The ground-state spin of Mn₁₀ as a pentagonal prism

All 10 sites are Mn³⁺ (s = 2). H = Σ J Sᵢ·Sⱼ over 15 bonds (model values, cm⁻¹):
J = 20 on 1–2, 1–5, 2–3, 3–4, 4–5, 6–7, 6–10, 7–8, 8–9, 9–10
J = −8 on 1–6, 2–7, 3–8, 4–9, 5–10
Without diagonalizing, which total spin from 0 to 20 has the least energy E(S)? M is the total Sᶻ.

Bounds are rounded outwards (lower ones down, upper ones up). Differences and the percentage come from the printed bounds.

Lieb–Mattis fails on the loop 1–2–3–4–5–1, with its 5 antiferromagnetic bonds. A best collinear state turns 2, 4, 7, 9 down and frustrates 1–5, 6–10, for an energy −960 + 2×160 = −640 and |M| = 4.

S(A) sums the spins on the sites A, and a ⊗ b → c gives the sizes of two spins and of their sum. In a coupled state Sᵢ acts as gᵢS(A) (projection theorem), with g = 1 at first. Joining A to B adds the energy K times the product S(A)·S(B), where K = Σ J gᵢgⱼ over the bonds between them:
  Align S(1,6) to 4: g = 1/2, inner bonds −8×4 = −32.
  Align S(2,7) to 4: g = 1/2, inner bonds −8×4 = −32.
  Align S(3,5,8) to 6: g = 1/3, inner bonds −8×4 = −32.
  S(3,5,8) with S₄, 6 ⊗ 2 → 4: product (20 − 42 − 6)/2 = −14, K = 2×20×(1/3) = 40/3, energy −560/3; g scales by (42 − 14)/20 = 7/5 and −2/5.
  S(3,4,5,8) with S₁₀, 4 ⊗ 2 → 6: product (42 − 20 − 6)/2 = 8, K = −8×(7/15) = −56/15, energy −448/15; g scales by (20 + 8)/42 = 2/3 and 1/3.
  S(3,4,5,8,10) with S₉, 6 ⊗ 2 → 4: product (20 − 42 − 6)/2 = −14, K = −8×(−4/15) + 20×(14/45) + 20×(1/3) = 676/45, energy −9464/45; g scales by (42 − 14)/20 = 7/5 and −2/5.
  S(2,7) with S(3,4,5,8,9,10), 4 ⊗ 4 → 4: product (20 − 20 − 20)/2 = −10, K = 2×20×(98/225)×(1/2) = 392/45, energy −784/9; g scales by 1/2 and 1/2.
  S(1,6) with S(2,3,4,5,7,8,9,10), 4 ⊗ 4 → 0: product (0 − 20 − 20)/2 = −20, K = 2×20×(1/4)×(1/2) + 20×(49/225)×(1/2) + 20×(7/30)×(1/2) = 428/45, energy −1712/9.
So min E ≤ −3×32 − 560/3 − 448/15 − 9464/45 − 784/9 − 1712/9 = −36008/45, with S = 0. A matrix-product state certifies E(0) ≤ −949.13. Any sector with a lower bound above that is out.

Split H − 80M into solvable pieces, whose minima add up to a lower bound. M′ is a piece's own M:
  20 S₁·S₂ − 40M′ is least at 2 ⊗ 2 → 1: 20×(−5) − 40×1 = −140; likewise S₁·S₅, S₂·S₃, S₃·S₄, S₄·S₅, S₆·S₇, S₆·S₁₀, S₇·S₈, S₈·S₉ and S₉·S₁₀
  −8 S₁·S₆ is least at 2 ⊗ 2 → 4: 8×(−4) = −32; likewise S₂·S₇, S₃·S₈, S₄·S₉ and S₅·S₁₀
The pieces' fields total 2×40 = 80 on every site. The sum is −10×140 − 5×32 = −1560, so at M = S, E(S) ≥ −1560 + 80S. That reaches −949.13 at S ≈ 7.64, and excludes S ≥ 8.

A moment bound minimizes ⟨H⟩ requiring only ⟨O†O⟩ ≥ 0 for spin polynomials O of a given degree (at degree 3, scalars and vectors on connected sites), and that S² acts as S(S+1) in the moments used. Optimality adds two facts about a sector's lowest state: ⟨[H, Sᵢ·Sⱼ×Sₖ]⟩ = 0, and ⟨[O, [H, O]]⟩ ≥ 0 for O = Σ c Sᵢ·Sⱼ. Certified bounds on E(S) (costs are for S = 0), with a dash where one wasn't run:
S | multiplets | degree 1 (5 moments, <0.1 s) ≥ | degree 2 (76, <0.1 s) ≥ | + optimality (76, 0.1 s) ≥ | + degree 3 (375, 0.6 s) ≥ | trial ≤
0 | 19,845 | −1210.83 | −962.50 | −959.57 | −951.28 | −949.13
1 | 56,925 | −1203.59 | −955.26 | −952.35 | −943.66 | −939.05
2 | 86,725 | −1189.12 | −940.61 | – | – | –
3 | 106,050 | −1167.41 | −918.51 | – | – | –
4 | 113,706 | −1138.47 | −888.99 | – | – | –
5 | 110,529 | −1102.29 | −852.04 | – | – | –
6 | 98,945 | −1058.87 | −807.54 | – | – | –
7 | 82,215 | −1008.22 | −755.22 | – | – | –
The spins not listed are already excluded.

Degree 1 removes none; degree 2 removes S = 2 to 7; optimality removes none; degree 3 removes S = 1. E(0) is enclosed to 2.15 cm⁻¹ (0.23% of 949.13). So the ground state has S = 0, and not the collinear 4. The lowest level of another spin lies between −943.66 + 949.13 = 5.47 and −939.05 + 951.28 = 12.23 cm⁻¹ higher.

Uncertified, symmetrized ⟨Sᵢ·Sⱼ⟩ at S = 0 in the last relaxation (trial state in brackets), for one bond of each symmetry class: −4.06 (−4.04) on 1–2, 3.49 (3.52) on 1–6.